Closing an energy window from both sides: 7 electrons in 6 orbitals of MnF₃⁺

MnF₃⁺, trigonal planar at the metal. It lies in the xz plane. Bond lengths in Å: Mn–F3, Mn–F4 1.76. We keep 7 electrons in 6 localized ROHF/def2-SVP orbitals of the quartet, and freeze the other 44. Filled in the mean field: 1 = σ(Mn–F4), 2 = px(F2). Half filled: 3 = dxy(Mn), 4 = dyz(Mn), 5 = d(Mn). Empty: 6 = σ*(F3–Mn–F4).

H = Σ h_pq E_pq + ½ Σ (pq|rs)(E_pq E_rs − δ_qr E_ps), where E_pq = a_p†a_q + b_p†b_q, and a and b annihilate up and down electrons. Our bounds are for this finite model, defined by these rounded integrals, with h_pq = h_qp, (pq|rs) = (qp|rs) = (rs|pq) and all others zero. All energies are in millihartree.
h11 = −3583, h22 = −3132, h33 = −4322, h44 = −4338, h55 = −4274, h66 = −3778, h12 = −85, h15 = −172, h16 = −341, h25 = −4, h26 = −193, h34 = −27, h56 = −28
(11|11) = 775, (11|22) = 214, (11|33) = 430, (11|44) = 414, (11|55) = 414, (11|66) = 444, (22|22) = 821, (22|33) = 303, (22|44) = 327, (22|55) = 309, (22|66) = 321, (33|33) = 918, (33|44) = 845, (33|55) = 853, (33|66) = 684, (44|44) = 918, (44|55) = 853, (44|66) = 682, (55|55) = 891, (55|66) = 664, (66|66) = 625
(12|12) = 3, (13|13) = 6, (14|14) = 5, (15|15) = 15, (16|16) = 93, (23|23) = 1, (24|24) = 2, (25|25) = 2, (26|26) = 49, (34|34) = 37, (35|35) = 26, (36|36) = 26, (45|45) = 26, (46|46) = 26, (56|56) = 30
(11|12) = −11, (11|15) = −25, (11|16) = −111, (11|25) = 5, (11|26) = 47, (11|34) = 14, (11|56) = 29, (22|12) = −4, (22|15) = 11, (22|16) = 37, (22|26) = −127, (33|12) = 28, (33|15) = 60, (33|16) = 132, (33|26) = 87, (44|12) = 29, (44|15) = 55, (44|16) = 136, (44|26) = 81, (55|12) = 27, (55|15) = 61, (55|16) = 129, (55|26) = 81, (66|12) = 20, (66|15) = 34, (66|16) = 89, (66|26) = 67
(12|15) = 5, (12|16) = 15, (12|26) = 6, (13|14) = 1, (13|23) = 2, (13|24) = 1, (13|36) = 9, (13|45) = −3, (13|46) = 3, (14|24) = 2, (14|35) = −3, (14|36) = −2, (14|45) = 4, (14|46) = 9, (15|16) = 30, (15|25) = 2, (15|26) = 6, (15|34) = 4, (15|56) = 7, (16|25) = −1, (16|26) = 14, (16|34) = −1, (16|56) = −5, (23|36) = 6, (23|45) = −2, (24|35) = −2, (24|46) = 5, (25|34) = 3, (25|56) = 6, (34|56) = 16, (35|46) = −8, (36|45) = −8

We want a narrow window on the energy E of the lowest quartet. Is the lower bound or the trial state more at fault? The variational 2-RDM (two-electron reduced density matrix) lower bound, or bootstrap, is a semidefinite program. Its unknowns are the one- and two-body moments (expectation values), and it minimizes ⟨H⟩ under conditions that the true state meets. The moments that it finds, the minimizer, need not be those of any state. They can be taken real, and averaged over spin rotations and the changes of orbitals' signs that leave H unchanged. For an open shell, averaging over rotations makes the program smaller but the bound weaker. We start with the sum rules ⟨N⟩ = 7, ⟨E_pq N⟩ = 7⟨E_pq⟩ and ⟨S²⟩ = 15/4, and with ⟨O†O⟩ ≥ 0 for every O that removes two electrons (the P condition), adds two (Q) or moves one (G). At each step we try further conditions, going on to larger ones, up to a limit, if none gains much. We shortlist them by their results, and from that list keep the cheapest that gains at least nine tenths as much as the best. We then try some larger trial states, and take the smallest that would gain more than that condition did. As if full CI were out of reach, we allow at most 71 coefficients.

For orbital 1, say, α1 = a1†a1, β1 = b1†b1, α1′ = 1 − α1, n1 = E11, m1 = 2 − n1, q1 = n1 − 1, S1 is its spin, and s1 and d1 project on single and double occupation. A configuration lists the number of electrons in each orbital. The upper bound comes from a cheap configuration-interaction (CI) trial state, here CI in the configurations 221110, 021112, 201112, 121111 and 211111, at −17105.644. Its main configurations, with their weights rounded down, are 221110 97.7%, 121111 0.82%, 021112 0.67%, 211111 0.55%, 201112 0.18%. We start from the minimizer's likeliest configuration, and add others, now and later, in order of their gains in perturbation theory. Numbers are computed in floating point unless they are called proved. Proved bounds are rounded outwards. Unproved energies and gains can be off by 1 in their last digit, as we round them so that they add up. Working uses the printed numbers, an expectation value given without working uses the unrounded moments, and a 0 may be a small number rounded.

Step 1. P, Q and G give −17110.364, which leaves a gap of 4.720. We show a few of the moments, rounded, in units of 10⁻⁴. We mostly pick ones that differ a lot from the trial state's, or that a test below depends on.
moment | meaning | trial state | minimizer
d6 | σ*(F3–Mn–F4) doubly occupied | 86 | 204
n6 | electrons in σ*(F3–Mn–F4) | 310 | 517
S3·S6 | spin correlation of dxy(Mn) and σ*(F3–Mn–F4) | 21 | 90
S4·S6 | spin correlation of dyz(Mn) and σ*(F3–Mn–F4) | 22 | 90
S5·S6 | spin correlation of d(Mn) and σ*(F3–Mn–F4) | 24 | 81
E61 | an electron from σ(Mn–F4) to σ*(F3–Mn–F4) | 620 | 729
E51E61 | electrons from σ(Mn–F4) to d(Mn) and from σ(Mn–F4) to σ*(F3–Mn–F4) | 0 | −440
Against the trial state, the minimizer changes the terms of H that move no electrons by +8.39. Among the others, it saves most on moving an electron from σ(Mn–F4) to σ*(F3–Mn–F4) (−2.79), then two electrons from σ(Mn–F4) to d(Mn) and σ*(F3–Mn–F4) (−2.64), then a pair from σ(Mn–F4) to σ*(F3–Mn–F4) (−1.93).

Erdahl's T1 condition is ⟨O†O + OO†⟩ ≥ 0 for any sum O of products of three annihilators. The three-body terms cancel. T2 is like T1, but for products of a creator followed by two annihilators. The negative eigenvalues of the whole T1 matrix, over spin orbitals, add up to −842 in those units, with most weight on products of the orbitals 136 (18%), 146 (14%), 156 (12%) and 246 (7%). Those of T2 add up to −3198, led by 6†36 (8%), 6†46 (8%), 6†56 (8%) and 6†16 (7%).

To find the numbered tests, we scan thousands of simple inequalities at the minimizer, and pick a few that it breaks, favouring short ones with a large estimated gain.

(1) While σ*(F3–Mn–F4) holds one electron, the other orbitals have spin 1 or 2, to make 3/2 in all. Then S6·S = ½(S² + S6² − (S − S6)²) is 5/4 or −¾. So S6·S ≤ (5/4) s6.
⟨S6·S⟩ = ⟨¾ s6 + S1·S6 + S2·S6 + S3·S6 + S4·S6 + S5·S6⟩ = ¾(110) + (−27) + (−19) + 90 + 90 + 81 = 297.5
⟨(5/4) s6 − S6·S⟩ = (5/4)(110) − 297.5 = −160, which is impossible. The trial state gives 3.9.

(2) The spin of dyz(Mn) can couple to σ*(F3–Mn–F4) only while that holds one electron, and S4·S6 is −¾ in a singlet and ¼ in a triplet. So S4·S6 ≤ ¼ s6.
⟨¼ s6 − S4·S6⟩ = ¼(110) − 90 = −62.5, which is impossible. The trial state gives 12.4. Mixing in 62.5/74.9 ≈ 83% of the trial state would repair it, so alone it can close at most that much of the gap.

T2′ extends T2 by letting each of its two squares add its own single annihilators, on any of the same orbitals, to O. Braces limit O to some orbitals. Three sets in braces give the orbitals for each of O's three factors. We can ask that a few orbitals have a positive reduced density matrix, with only the electron numbers and spins that the other orbitals can complete. Its higher moments are new unknowns, shared with any other condition on those orbitals.
A condition's cost is its number of Lagrange multipliers: one for an equation or inequality, and r(r + 1)/2 for each spin block with r rows, which makes 2034 for P, Q and G. Its least eigenvalue is that of its matrix at the current minimizer, in the moments' units, with a row for each distinct product of operators. Its gain is the rise in the bound when we add it and solve again. A density matrix has a row for each allowed state. Higher moments are chosen to make the least eigenvalue as large as possible, even where kept conditions share them.
To search for good orbitals for a type of condition, we estimate the gains of many choices, solve with up to three of the most promising, and list the best. Other candidates may just take the orbitals of a numbered test. In all we solve with 13 conditions, and list 7.
condition | cost | least eigenvalue | gain
(1) alone | 1 | – | 0.568
(2) alone | 1 | – | 0.257
(1) for every choice of orbitals | 6 | – | 0.568
T2 on {5,6} | 39 | −80 | 0.178
density matrix of {1,5,6} | 76 | −13 | 0.815
T2′ on {1,6}†{4}{1,6} | 115 | −107 | 0.351
T1 on {6}{1,2}{3,4,5,6} | 126 | −53 | 0.514
We keep the density matrix of {1,5,6}, and the gap falls to 3.905.

We can also lower the upper bound. The trial state has 11 coefficients, one for each spin-adapted configuration, and we try some with more.
trial state | coefficients | fall in energy
the same CI with 021121 and 111112 added | 16 | 1.918
the same CI with 021121, 111112, 221101 and 111121 added | 21 | 2.280
the same CI with 021121, 111112, 221101, 111121, 121120, 121102, 122011 and 120211 added | 25 | 2.327
CI with at most three singly occupied orbitals | 60 | −3.374
We move to the same CI with 021121 and 111112 added, at −17107.562, and the gap falls to 1.987.

Step 2.
moment | meaning | trial state | minimizer
d6 | σ*(F3–Mn–F4) doubly occupied | 102 | 171
S3·S6 | spin correlation of dxy(Mn) and σ*(F3–Mn–F4) | 28 | 74
S4·S6 | spin correlation of dyz(Mn) and σ*(F3–Mn–F4) | 28 | 74
E61 | an electron from σ(Mn–F4) to σ*(F3–Mn–F4) | 641 | 710
E63² | a pair from dxy(Mn) to σ*(F3–Mn–F4) | 0 | −34

The negative eigenvalues of T1 add up to −613, led by 136 (19%), 146 (14%), 246 (7%) and 236 (5%). Those of T2 add up to −2399, led by 6†36 (8%), 6†46 (8%), 6†56 (6%) and 6†16 (5%).

(3) The spin of dxy(Mn) can couple to σ*(F3–Mn–F4) only while that holds one electron. So S3·S6 ≤ ¼ s6.
⟨¼ s6 − S3·S6⟩ = ¼(118) − 74 = −44.5, which is impossible. The trial state gives 13.4.

(4) An orbital that is empty or doubly occupied acts as a spin ½ (Anderson's pseudospin), which adding a pair flips. W = ¼[(n3 − 1)(n6 − 1) − (E36² + E63²)] is a product of the pseudospins of dxy(Mn) and σ*(F3–Mn–F4). It is ¼ or −¾ if neither is singly occupied, and otherwise 0. So W ≤ ¼(1 − s3).
⟨¼(1 − s3) − W⟩ = ⟨¼ + ¼ q3 − ¼ s3 − ¼ q3n6 + ½ E63²⟩ = 2500 + ¼(−2) − ¼(9986) − ¼(−21) + ½(−34) = −8.75, which is impossible. The trial state gives 0.

We solve with 21 conditions, and list 9. From a long list like this one we also drop some at random, but never the best of all.
condition | cost | least eigenvalue | gain
(1) alone | 1 | – | 0.259
density matrix of {3,6} | 14 | −22 | 0.126
(3) for every choice of orbitals | 30 | – | 0.243
(4) for every choice of orbitals | 30 | – | 0.057
T2 on {4,6} | 39 | −41 | 0.046
T2 on {3,4}†{6}{1,2,6} | 65 | −44 | 0.336
T1 on {1,3,4,6} | 220 | −43 | 0.319
density matrix of {1,3,4,6} | 372 | −4.1 | 0.782
T2′ on {3,4}†{1,6}{2,5,6} | 650 | −57 | 0.599
We keep the density matrix of {1,3,4,6}, and the gap falls to 1.205.

trial state | coefficients | fall in energy
the same CI with 221101 and 111121 added | 21 | 0.362
the same CI with 221101, 111121, 121102 and 122011 added | 23 | 0.395
the same CI with 221101, 111121, 121102, 122011, 011122, 120211, 211120 and 211102 added | 27 | 0.425
CISD (up to two electrons moved from 221110) | 63 | 0.418
The condition gained more, so the trial state stays.

Step 3.
moment | meaning | trial state | minimizer
n6 | electrons in σ*(F3–Mn–F4) | 368 | 447
s5 | d(Mn) singly occupied | 9993 | 9958
E61 | an electron from σ(Mn–F4) to σ*(F3–Mn–F4) | 641 | 689
E51q3 | an electron from σ(Mn–F4) to d(Mn), times excess electrons in dxy(Mn) | 0 | −17
E34E65 | electrons from dyz(Mn) to dxy(Mn) and from d(Mn) to σ*(F3–Mn–F4) | 0 | −28
Against the trial state, the minimizer changes the terms of H that move no electrons by +2.92. Among the others, it saves most on moving an electron from σ(Mn–F4) to σ*(F3–Mn–F4) (−0.83), then a pair from σ(Mn–F4) to σ*(F3–Mn–F4) (−0.73), then an electron from σ(Mn–F4) to d(Mn) (−0.60).

The negative eigenvalues of T1 add up to −306, led by 136 (11%), 146 (9%), 345 (7%) and 156 (6%). Those of T2 add up to −1058, led by 5†16 (3%), 6†36 (3%), 3†16 (3%) and 4†16 (3%).

(5) This tests the amplitude for moving two electrons from dyz(Mn) and d(Mn) to dxy(Mn) and σ*(F3–Mn–F4) with the T2 operators u = b6†a4b4, v = b5†a3b4 and w = b5†b3a4, writing (u,v) for ⟨u†v + vu†⟩.
(u,u) = ⟨α4β4β6′ + α4′β4′β6⟩ = ⟨½ + ½ q4 − ½ s4 − ½ q4n6⟩ = 5000 + ½(3) − ½(9995) − ½(7) = 0.5
(v,v) = ⟨α3β4β5′ + α3′β4′β5⟩ = ⟨¼ + ¼ q3q4 − ¼ q3q5 − ¼ q4q5 − ⅓ S3·S4 + ⅓ S3·S5 − ⅓ S4·S5⟩ = 2500 + ¼(−1) − ¼(−4) − ¼(−6) − ⅓(2494) + ⅓(2490) − ⅓(2488) ≈ 1672
(w,w) = ⟨β3α4β5′ + β3′α4′β5⟩ = ⟨¼ + ¼ q3q4 − ¼ q3q5 − ¼ q4q5 − ⅓ S3·S4 − ⅓ S3·S5 + ⅓ S4·S5⟩ = 2500 + ¼(−1) − ¼(−4) − ¼(−6) − ⅓(2494) − ⅓(2490) + ⅓(2488) ≈ 1670
(u,v) = ⟨−a3†b6†b5a4⟩ = ⟨−⅓ E34E65 − ⅙ E64E35⟩ = −⅓(−28) − ⅙(22) ≈ 5.7
(u,w) = ⟨b3†b6†b5b4⟩ = ⟨⅙ E34E65 − ⅙ E64E35⟩ = ⅙(−28) − ⅙(22) ≈ −8.3
(v,w) = ⟨−a3†b4†b3a4⟩ = ⟨⅔ S3·S4⟩ = ⅔(2494) ≈ 1663
For O = 3u − v + w, (O,O) = 9(0.5) + 1672 + 1670 − 6(5.7) + 6(−8.3) − 2(1663) = −63.5, which is impossible. The trial state gives 0.1.

(6) This tests the amplitude for moving an electron from σ(Mn–F4) to d(Mn) with the T1 operators u = a1a3b3 and v = a3b3a5.
(u,u) = ⟨α1α3β3 + α1′α3′β3′⟩ = ⟨½ + ½ q3 − ½ s3 − ½ m1q3⟩ = 5000 + ½(−3) − ½(9991) − ½(2) = 2
(v,v) = ⟨α3β3α5 + α3′β3′α5′⟩ = ⟨½ − ½ s3 + ½ q3q5⟩ = 5000 − ½(9991) + ½(−4) = 2.5
(u,v) = ⟨−a5†a1 + a5†a1α3 + a5†a1β3⟩ = ⟨½ E51q3⟩ = ½(−17) = −8.5
For O = u + v, (O,O) = 2 + 2.5 + 2(−8.5) = −12.5, which is impossible. The trial state gives 0.

Doublet or quartet limits O to that spin.
We solve with 24 conditions, and list 9.
condition | cost | least eigenvalue | gain
(5) alone | 1 | – | 0.011
(5) with any coefficients | 6 | −5.8 | 0.011
density matrix of {1,3,5} | 76 | −1.0 | 0.013
quartet T2 on {1,2,6}†{1,5,6}{2,5,6} | 171 | −5.4 | 0.009
T2′ on {3,4}†{1,6}{2,5,6} | 650 | −30 | 0.094
T1 on {1,3,4,5,6} | 875 | −19 | 0.199
T2 on {1,2,3,4,5,6}†{3,4,5}{3,4,5} | 1656 | −15 | 0.151
T2′ on {3,4,5,6}†{3,4}{3,4,5,6} | 1806 | −25 | 0.112
all of T1 | 2695 | −30 | 0.399
We keep all of T1, and the gap falls to 0.806.

trial state | coefficients | fall in energy
the same CI with 221101 and 111121 added | 21 | 0.362
the same CI with 221101, 111121, 121102 and 122011 added | 23 | 0.395
the same CI with 221101, 111121, 121102, 122011, 011122, 120211, 211120 and 211102 added | 27 | 0.425
CISD (up to two electrons moved from 221110) | 63 | 0.418
We move to the same CI with 221101, 111121, 121102, 122011, 011122, 120211, 211120 and 211102 added, at −17107.987, and the gap falls to 0.381.

Step 4.
moment | meaning | trial state | minimizer
n6 | electrons in σ*(F3–Mn–F4) | 406 | 422
S1·S5 | spin correlation of σ(Mn–F4) and d(Mn) | −40 | −46
S2·S4 | spin correlation of px(F2) and dyz(Mn) | −24 | −20
E62 | an electron from px(F2) to σ*(F3–Mn–F4) | 537 | 559
E62² | a pair from px(F2) to σ*(F3–Mn–F4) | −868 | −930

The whole T1 matrix has hardly any negative part. The negative eigenvalues of T2 add up to −118, led by 2†24 (11%), 2†23 (10%), 2†25 (8%) and 1†26 (5%).

We solve with 8 conditions, and list 4.
condition | cost | least eigenvalue | gain
density matrix of {1,2,5,6} | 372 | −0.49 | 0.139
T2′ on {1,2}†{3,4}{1,2,6} | 673 | −4.2 | 0.012
T1 on {1,3,4,5,6} | 875 | 0.01 | 0.000
T2 on {1,2,5,6} | 2380 | −7.1 | 0.085
The last addition has cut the gain of T1 on {1,3,4,5,6} from 0.199 to 0.000. We keep the density matrix of {1,2,5,6}, and the gap falls to 0.242.

trial state | coefficients | fall in energy
the same CI with 101122 and 121120 added | 29 | 0.017
the same CI with 101122, 121120 and 112210 added | 30 | 0.018
The condition gained more, so the trial state stays.

We stop here, as the gap is under 0.3.

These four additions cost 3515. Leaving out each addition in turn would lose 0.000, 0.007, 0.262 and 0.139. So the density matrix of {1,5,6} could now be dropped. For comparison, with the last trial state, P, Q and G would leave 0.559 with all of T1 at a cost of 2695, or 0.050 with all of T2′ at a cost of 30201.

For the member of the multiplet with Sz = S, which S₊ annihilates, instead of the average over rotations, P, Q and G alone would cost 5772 and leave an energy gap of 0.018.

For the conditions that we kept, the Lagrange multipliers write H as a constant plus terms with nonnegative expectation values (a sum-of-squares certificate, too long to print). Rounding them and the trial state, checking in exact arithmetic and rounding the result outwards proves −17108.229 ≤ E ≤ −17107.986.
Evaluating the certificate in the trial state shows where the remaining gap is, rounded so as to add up: 0.013 in Q, 0.144 in G, 0.002 in the density matrix of {1,5,6}, 0.007 in the density matrix of {1,3,4,6}, 0.056 in all of T1 and 0.020 in the density matrix of {1,2,5,6}. The other condition has under 0.001. Full CI, which is affordable here, gives −17108.005, so 0.018 of the gap is the trial state's own error.